Saturation field of competing exchange on the frustrated bilayer kagome lattice, J = (1, −3, 0.4)

Spins 1/2 sit on the infinite frustrated bilayer kagome lattice. Its 2D cell has six sites (A1 to A6), and A3(−1,1) is A3 shifted by (−1,1) cells. Each cell's 27 bonds form three symmetry classes:
class 1, J₁ = 1: A1–A3, A1–A3(−1,1), A1–A5, A1–A5(0,1), A2–A4, A2–A4(1,−1), A2–A6, A2–A6(1,0), A3–A5, A3–A5(1,0), A4–A6, A4–A6(0,1) (in a layer, making separate nets)
class 2, J₂ = −3: A1–A4, A2–A3, A5–A6 (rungs, making dimers)
class 3, J₃ = 0.4: A1–A2, A1–A2(−1,1), A1–A6, A1–A6(0,1), A2–A5, A2–A5(1,0), A3–A4, A3–A4(1,−1), A3–A6, A3–A6(1,0), A4–A5, A4–A5(0,1) (diagonals between the layers, making a connected net)
H = Σ J Sᵢ·Sⱼ − h Σ Sᶻᵢ counts each bond once, with ħ = 1. Bound h*, the least h at which the fully polarized state is a ground state.

Bounds are rounded outwards (lower ones down, upper ones up), and a tiny safety margin can shift even round values. Gaps come from the printed bounds.

Let p₁, p₂, p₃ average the singlet projector Π = 1/4 − S·S by class, and n average ν = 1/2 − Sᶻ. A cell's energy exceeds the polarized state's by −12p₁ + 9p₂ − 4.8 p₃ + 6hn. Since 0 ≤ Πᵢⱼ ≤ νᵢ + νⱼ, and the antiferromagnetic couplings sum to 5.6 at A1, h* ≤ 5.6.

Give a magnon, or one flipped spin, the amplitudes u = −1, 0, 0, −1, 1, 1 on A1, A2, A3, A4, A5, A6 in every cell. A bond's Π is then (Δu)²/2, and by class Σ(Δu)² is 8 × 1² + 4 × 2² = 24, 0 and 8 × 1² + 4 × 2² = 24. So h* ≥ (24 + 0.4 × 24)/(2 × 4) = 21/5 = 4.2.

A search for compact bound states of two, three or four magnons found none that beats one magnon.

Spread the coefficients of −12p₁ + 9p₂ − 4.8 p₃ + 6hn over a cluster to make an operator W, perhaps with added terms whose weights cancel over equivalent places. If W ≥ 0, then summing its symmetry copies shows that no state lies below the polarized one, so h* ≤ h. Here is one of 12 clusters tried with tuned weights, the best trade-off of bound and simplicity in its size range:
I, a tetrahedron: A1, A2, A4, A6
The table has the best h at which a search by Newton's method certified each, to 0.001, with the number of free weights in brackets.
cluster | sites | equal weights | tuned weights | added pair terms | added three-site terms | gap relative to 4.200 | seconds
I | 4 | 4.801 | 4.201 (3) | 4.201 (5) | 4.201 (6) | 0.024% | 0.2

At h = 4.21, number the sites of I from 1 to 4 and share out these weights evenly:
Π, class 1, total −12: −6.4 over 2–3, 3–4; −5.6 over 2–4
Π, class 2, total 9: 9 over 1–3
Π, class 3, total −4.8: −4.8 over 1–2, 1–4
ν, total 25.26: 3.6 over 1; 16.86 over 2, 4; 4.8 over 3
With 1 to 4 flipped spins, W's lowest levels are 0.0060, 1.7, 8.4, 25. Interval Cholesky factorization proves W ≥ 0.0059 outside the polarized state, where it vanishes, so h* ≤ 4.21. The table's 4.201 comes from a separate certificate at that h, with the weights tuned to seven decimals.

The best upper bound is the table's entry for I with tuned weights, whose certificate isn't printed. So 4.200 ≤ h* ≤ 4.201. The two sides are only 0.001 apart.